From density inequalities to an energy bound: Ac³⁰⁺

The actinium ion Ac³⁰⁺ has 59 electrons and a fixed nucleus, with H = Σᵢ(−½∇ᵢ² − 89/rᵢ) + W (continuum, nonrelativistic, atomic units), where W sums 1/rᵢⱼ over 1711 pairs. A state with density ρ has kinetic energy T ≥ K∫ρ^(5/3) with K = 2.235 (Lieb–Thirring, with Frank, Hundertmark, Jex and Nam's constant), and ⟨W⟩ ≥ D(ρ) − C∫ρ^(4/3) with C = 1.68 (Lieb–Oxford), where D is the Hartree energy. Use them to bound Ac³⁰⁺'s lowest energy E.

Bounds are rounded outwards (lower ones down, upper ones up). Gaps and percentages come from the printed numbers.

The Hartree–Fock determinant [Kr] 4d¹⁰ 4f¹³ ²F° gives E ≤ −23319. It has T = 23319 against K∫ρ^(5/3) = 17325, and a repulsion 378 below its Hartree energy against the allowance C∫ρ^(4/3) = 824 (ρ spherically averaged). So Lieb–Thirring gives away 5994, or 26% of T, and Lieb–Oxford 446.

Without W, Lieb–Thirring gives E ≥ −1.471 × 89² × 59^(1/3) ≥ −45361, where the exact shells give −89²(2/2 + 8/8 + 18/18 + 31/32) ≥ −31437. To keep W, use D(ρ) ≥ ∫Vρ − D(σ), which drops D(ρ − σ) ≥ 0. Here σ is a sum of Gaussians of charges q and radii a, with the potential V = Σq erf(r/a)/r. Then E ≥ 59μ − D(σ) + ∫min[Kρ^(5/3) − Cρ^(4/3) − (89/r − V + μ)ρ], minimized over ρ at each point. With (q, a) = (0.93, 0.0058), (5.5, 0.028), (17.6, 0.087), (34.7, 0.24) and μ = −49, E ≥ −35541. That is still 4104 below the bare shells.

Instead, apply Lieb–Thirring only to a share ε of T, just to tame the concave term, and keep the rest exact. As f(ρ) = εKρ^(5/3) − Cρ^(4/3) ≥ −C²ρ/(4εK), that costs about εT + 59C²/(4εK) = 23319ε + 18.6/ε, which suggests ε ≈ 0.028. The full bound is best at ε = 0.028, which leaves 59 electrons in h = −0.486∇² − 89/r + V − C²/(0.112K), a shift of about 11.3. Then (q, a) = (1.3, 0.0096), (4.8, 0.038), (15.3, 0.1), (37.8, 0.3) gives D(σ) ≤ 7249.21 (the unrounded sum of self-energies near 70.2, 242, 934, 1900 and cross terms near 180, 223, 185, 775, 677, 2064) and, per electron, the lower bounds 1s² −3553.16, 2s² −641.11, 2p⁶ −620.01, 3s² −188.97, 3p⁶ −178.88, 3d¹⁰ −159.98, 4s² −75.25, 4p⁶ −70.72, 4d¹⁰ −62.35, 4f¹³ −51.08, so E ≥ −17021.98 − 7249.21 ≥ −24272.

A better line under f is a tangent to its convex envelope g, taken at the local value of σ: f(ρ) ≥ g(σ) + g′(σ)(ρ − σ). For ε = 0.039, g = f above ρ = (C/(2εK))³ = 895, where the determinant has about 16 electrons. Now h = −0.4805∇² − 89/r + V + g′(σ), with (q, a) = (0.19, 0.0052), (1.2, 0.012), (5.4, 0.04), (16, 0.11), (36.3, 0.3). The tables give its terms at a few radii (adding V's parts as rounded), and then its filled levels beside the unscreened ones.

r | σ | V | g′(σ)
0.01 | 84900 | 19 + 91 + 149 + 164 + 136 = 559 | 182
0.02 | 21900 | 9 + 59 + 141 + 162 + 136 = 507 | 51.0
0.05 | 5170 | 4 + 24 + 100 + 153 + 135 = 416 | 4.70
0.1 | 1190 | 2 + 12 + 54 + 128 + 132 = 328 | −7.42
0.2 | 234 | 0.9 + 6.0 + 27.0 + 79.2 + 118.7 = 231.8 | −8.09
0.5 | 15 | 0.4 + 2.4 + 10.8 + 32.0 + 71.3 = 116.9 | −8.09
1 | 0.00361 | 0.2 + 1.2 + 5.4 + 16.0 + 36.3 = 59.1 | −8.09

subshell | electrons | −89²/(1.922n²) | determinant's orbital energy | level ≥
1s | 2 | −4121 | −3502 | −3450.18
2s | 2 | −1030 | −635 | −629.68
2p | 6 | −1030 | −614 | −610.98
3s | 2 | −458 | −183 | −184.27
3p | 6 | −458 | −173 | −175.08
3d | 10 | −458 | −155 | −158.00
4s | 2 | −258 | −68.3 | −72.13
4p | 6 | −258 | −63.6 | −67.84
4d | 10 | −258 | −54.9 | −59.82
4f | 13 | −258 | −43.1 | −48.44

With D(σ) ≤ 7277.01 (the unrounded sum of self-energies near 2.77, 47.9, 291, 928, 1752 and cross terms near 19.7, 28.7, 31.1, 25.9, 175, 196, 164, 833, 731, 2051) and ∫[σg′(σ) − g(σ)] ≤ 229.23, E ≥ −16603.84 − 7277.01 − 229.23 ≥ −24111. Other shares, with σ refitted, give:

ε | constant shift: E ≥ | tangent: E ≥ | gain
0.01 | −25040 | −25035 | 5
0.02 | −24345 | −24292 | 53
0.08 | −25173 | −24285 | 888
0.2 | −28774 | −25080 | 3694

Evaluating each step in the determinant splits the gap (uncertified):

step | constant, ε = 0.028 | tangent, ε = 0.039
Lieb–Oxford | 446 | 446
Lieb–Thirring on εT | 168 | 234
replacing f by a line | 326 | 102
D(ρ − σ) | 2 | 1
the rest (orbital relaxation, mesh and rounding) | 11 | 9

The pointwise, constant and tangent bounds miss the determinant by 52%, 4.1% and 3.4% of its energy. In the last, Lieb–Oxford causes 56% of the gap. The bound −24111 closes 90% of the bare shells' gap. Onsager's smearing, which needs no share of T, gives the best bound, E ≥ −23680. The pointwise, constant and tangent bounds took 0.5, 1 and 7 seconds, but the constant one started from the σ of Onsager's bound, which took 5.